Two strictly correlated electrons in a dot of 13 squares

In the continuous plane, the density ρ is constant on unit squares, listed with their lowest corners: A (0,0) 0.15, B (1,0) 0.2, C (2,0) 0.15, D (3,0) 0.1, E (0,1) 0.2, F (1,1) 0.3, G (2,1) 0.15, H (3,1) 0.1, J (0,2) 0.15, K (1,2) 0.15, L (2,2) 0.15, M (0,3) 0.1, P (1,3) 0.1. Pairs at distance d repel with w = 1/d. V is the least mean repulsion of any plan, a joint distribution of the 2 positions with density ρ.

Bounds on V are rounded outwards (lower ones down, upper ones up). Gaps come from the printed numbers.

With ∫rρ = (3.25, 3.25) and ∫r²ρ ≈ 14.533, the mean d² of a pair is at most about 2(14.533 − 21.125/2) = 7.941, which would need a fixed centre of mass. As w is falling and convex in d², V ≥ 0.354.

A plan on cell centres becomes a continuous one, with the same distances, when all particles slide together across their cells. This one gives V ≤ 0.429:
probability | cells | d² | repulsion, rounded
0.15 | AL | 8 | 0.354
0.15 | BK | 4 | 0.500
0.05 | BP | 9 | 0.333
0.15 | CJ | 8 | 0.354
0.1 | DF | 5 | 0.447
0.15 | EG | 4 | 0.500
0.05 | EH | 9 | 0.333
0.05 | FH | 4 | 0.500
0.1 | FM | 5 | 0.447
0.05 | FP | 4 | 0.500

For a lower bound, take any plan and round each coordinate up or down at random, independently and without bias, to a mesh of spacing h. That adds a variance of h²/6 on average, so if w″ ≤ κ the repulsion rises by at most κh²/6 for each pair and axis, or κh²/3 in all. Lowering 1/d to (3c² − d²)/(2c³) for d < c makes κ = 2/c³. Whatever the plan, each cell's weight goes equally to its corners, giving node occupations m. So for any potential u on the nodes, the rounded plan costs at least the mesh bound, Σmu + min(repulsion − Σu), minimized over all their configurations. For h = 1 and c = 2.6, with an optimal u rounded:
y = 0, x = 0, 1, 2, 3, 4: m = 0.0375, 0.0875, 0.0875, 0.0625, 0.025; u = 0.055, 0.103, 0.12, 0.076, 0
y = 1, x = 0, 1, 2, 3, 4: m = 0.0875, 0.2125, 0.2, 0.125, 0.05; u = 0.103, 0.221, 0.238, 0.157, 0.039
y = 2, x = 0, 1, 2, 3, 4: m = 0.0875, 0.2, 0.1875, 0.1, 0.025; u = 0.12, 0.238, 0.26, 0.174, 0.056
y = 3, x = 0, 1, 2, 3: m = 0.0625, 0.125, 0.1, 0.0375; u = 0.076, 0.157, 0.174, 0.093
y = 4, x = 0, 1, 2: m = 0.025, 0.05, 0.025; u = 0, 0.039, 0.056
Rounded down, Σmu is 0.3257 and the minimum is 0.0385, with particles at (0, 0) and (2, 2).

Finer meshes, with upper bounds from sliding plans across cells of side h (the best of which stands for V in gap/V), give
h | nodes | c | mesh bound | κh²/3, rounded up | V ≥ | V ≤ | gap/V | time
1 | 22 | 2.6 | 0.364 | 0.038 | 0.326 | 0.429 | 26% | 0.02 s
1/2 | 69 | 2.5 | 0.380 | 0.011 | 0.369 | 0.402 | 8.4% | 0.03 s
1/3 | 142 | 2.4 | 0.3853 | 0.0054 | 0.3799 | 0.3964 | 4.2% | 0.07 s
1/4 | 241 | 2.4 | 0.3860 | 0.0031 | 0.3829 | 0.3950 | 3.1% | 0.1 s
1/6 | 517 | 2.4 | 0.3865 | 0.0014 | 0.3851 | 0.3938 | 2.2% | 0.5 s
1/8 | 897 | 2.3 | 0.3891 | 0.0009 | 0.3882 | 0.3934 | 1.3% | 2 s

Averages over the finest plan (uncertified):
one electron in | its partner's position | distance
A, around (0.5, 0.5) | (2.2, 2.2) | 2.4
B, around (1.5, 0.5) | (1.6, 2.9) | 2.5
C, around (2.5, 0.5) | (0.8, 2.4) | 2.6
D, around (3.5, 0.5) | (1.2, 1.8) | 2.6
E, around (0.5, 1.5) | (2.9, 1.5) | 2.5
F, around (1.5, 1.5) | (2.0, 2.0) | 2.6
G, around (2.5, 1.5) | (0.2, 1.7) | 2.5
H, around (3.5, 1.5) | (0.9, 1.5) | 2.6
J, around (0.5, 2.5) | (2.4, 0.8) | 2.6
K, around (1.5, 2.5) | (1.7, 0.2) | 2.5
L, around (2.5, 2.5) | (0.8, 0.8) | 2.5
M, around (0.5, 3.5) | (1.8, 1.2) | 2.6
P, around (1.5, 3.5) | (1.5, 0.9) | 2.6